Four bosons in a box with two barriers, in one dimension

Four bosons (ħ = m = 1) move in the continuum between hard walls at x = ±8, in the potential v(x) = χ[−3, −2] + χ[2.25, 2.75], where χ is 1 on its interval and 0 elsewhere. They have the softened dipolar repulsion w(r) = 0.5/(r² + 0.5625)^(3/2). E is the lowest level, and E′ the second level.

Bounds, including those on one-particle levels and Onsager's cost, are rounded outwards (lower ones down, upper ones up). Gaps come from the printed numbers.

The lowest one-particle levels are:
orbital | free wavenumber | energy to first order in v | certified at least
1 | (1/16)π | 0.019 + 0.146 | 0.101
2 | (1/8)π | 0.077 + 0.129 | 0.142
3 | (3/16)π | 0.173 + 0.006 | 0.179
Dropping w gives E ≥ 4 × 0.101 = 0.404.

Onsager: w is positive definite, so the four particles with countercharges 0.4, 0.4, 0.4 and 0.4 at −5.25, −0.75, 2.25 and 5.5 have energy ≥ 0, self-terms included. In place of their repulsion, v gains 0.4w(|x + 5.25|) + 0.4w(|x + 0.75|) + 0.4w(|x − 2.25|) + 0.4w(|x − 5.5|), at a cost of ½(4 + 0.4² + 0.4² + 0.4² + 0.4²)w(0) + 0.16w(3) + 0.16w(3.25) + 0.16w(4.5) + 0.16w(6.25) + 0.16w(7.5) + 0.16w(10.75) ≤ 2.756. The new levels give E ≥ 4 × 0.305 − 2.756 = −1.536, worse than dropping w.

A preliminary trial state gives E ≤ 0.82. Bazley's inequality w ≥ P[P(w + c)⁻¹P]⁻¹P − c holds for any projection P and shift c > 0. If P keeps the orbital products with energy under the cutoff 0.82 + 6c, all others stay at or above 0.82, and a finite matrix gives the bound. Projected singly, the pairs in the orbitals (1,1,1,1), even or odd under exchange, would trade means for harmonic means:
pair | number | ⟨w⟩ | 1/⟨1/(w + 0.05)⟩ − 0.05
(1,1) even | 6 | 0.182 | 0.036
First order is about 0.404 + 6 × 0.182 ≈ 1.496. The cutoff 1.12 keeps 40 states and gives 0.642. The best trial state's main configurations in the first eight orbitals have these uncertified weights.
orbitals | energy | in that matrix's lowest state | in the best trial state
(1,1,1,2) | 3 × 0.101 + 0.142 = 0.445 | 0.5580 | 0.4441
(1,1,1,1) | 4 × 0.101 = 0.404 | 0.1786 | 0.1478
(1,1,1,3) | 3 × 0.101 + 0.179 = 0.482 | 0.1202 | 0.1018
(1,2,2,3) | 0.101 + 2 × 0.142 + 0.179 = 0.564 | 0.0389 | 0.0630
(1,3,3,3) | 0.101 + 3 × 0.179 = 0.638 | 0.0283 | 0.0516
(1,2,2,2) | 0.101 + 3 × 0.142 = 0.527 | 0.0288 | 0.0384
(1,1,3,3) | 2 × 0.101 + 2 × 0.179 = 0.560 | 0.0143 | 0.0232
all others | – | 0.0329 | 0.1301

Rayleigh–Ritz gives upper bounds, and gaps are relative to w's effect, 0.398.
c | cutoff | states | lower | upper | gap | time
0.05 | 1.12 | 40 | 0.64 | 0.88 | 60% | 50 ms
0.15 | 1.72 | 100 | 0.735 | 0.817 | 21% | 70 ms
0.3 | 2.62 | 246 | 0.766 | 0.809 | 11% | 90 ms
0.7 | 5.02 | 940 | 0.7923 | 0.8021 | 2.5% | 0.64 s
So 0.7923 ≤ E ≤ 0.8021. The trial state has ⟨Σw⟩ ≈ 0.246 and largest natural occupations 2.706, 0.750, 0.410, 0.079.

The same method encloses the other states.
state | bound without w | main orbitals and weight | lower | upper | minus E
second level | 0.445 | (1,1,2,2), 41% | 0.885 | 0.898 | [0.0829, 0.1057]
third level | 0.482 | (1,1,2,3), 23% | 0.991 | 1.005 | [0.1889, 0.2127]

Other repulsions give:
w | E | E′ − E
0.05/(r² + 0.5625)^(3/2) | [0.4863, 0.4875] | [0.0393, 0.0422]
0.125/(r² + 0.5625)^(3/2) | [0.5582, 0.5624] | [0.0634, 0.0728]
0.25/(r² + 0.5625)^(3/2) | [0.6480, 0.6579] | [0.0681, 0.0910]
0.75/(r² + 0.5625)^(3/2) | [0.892, 0.911] | [0.083, 0.125]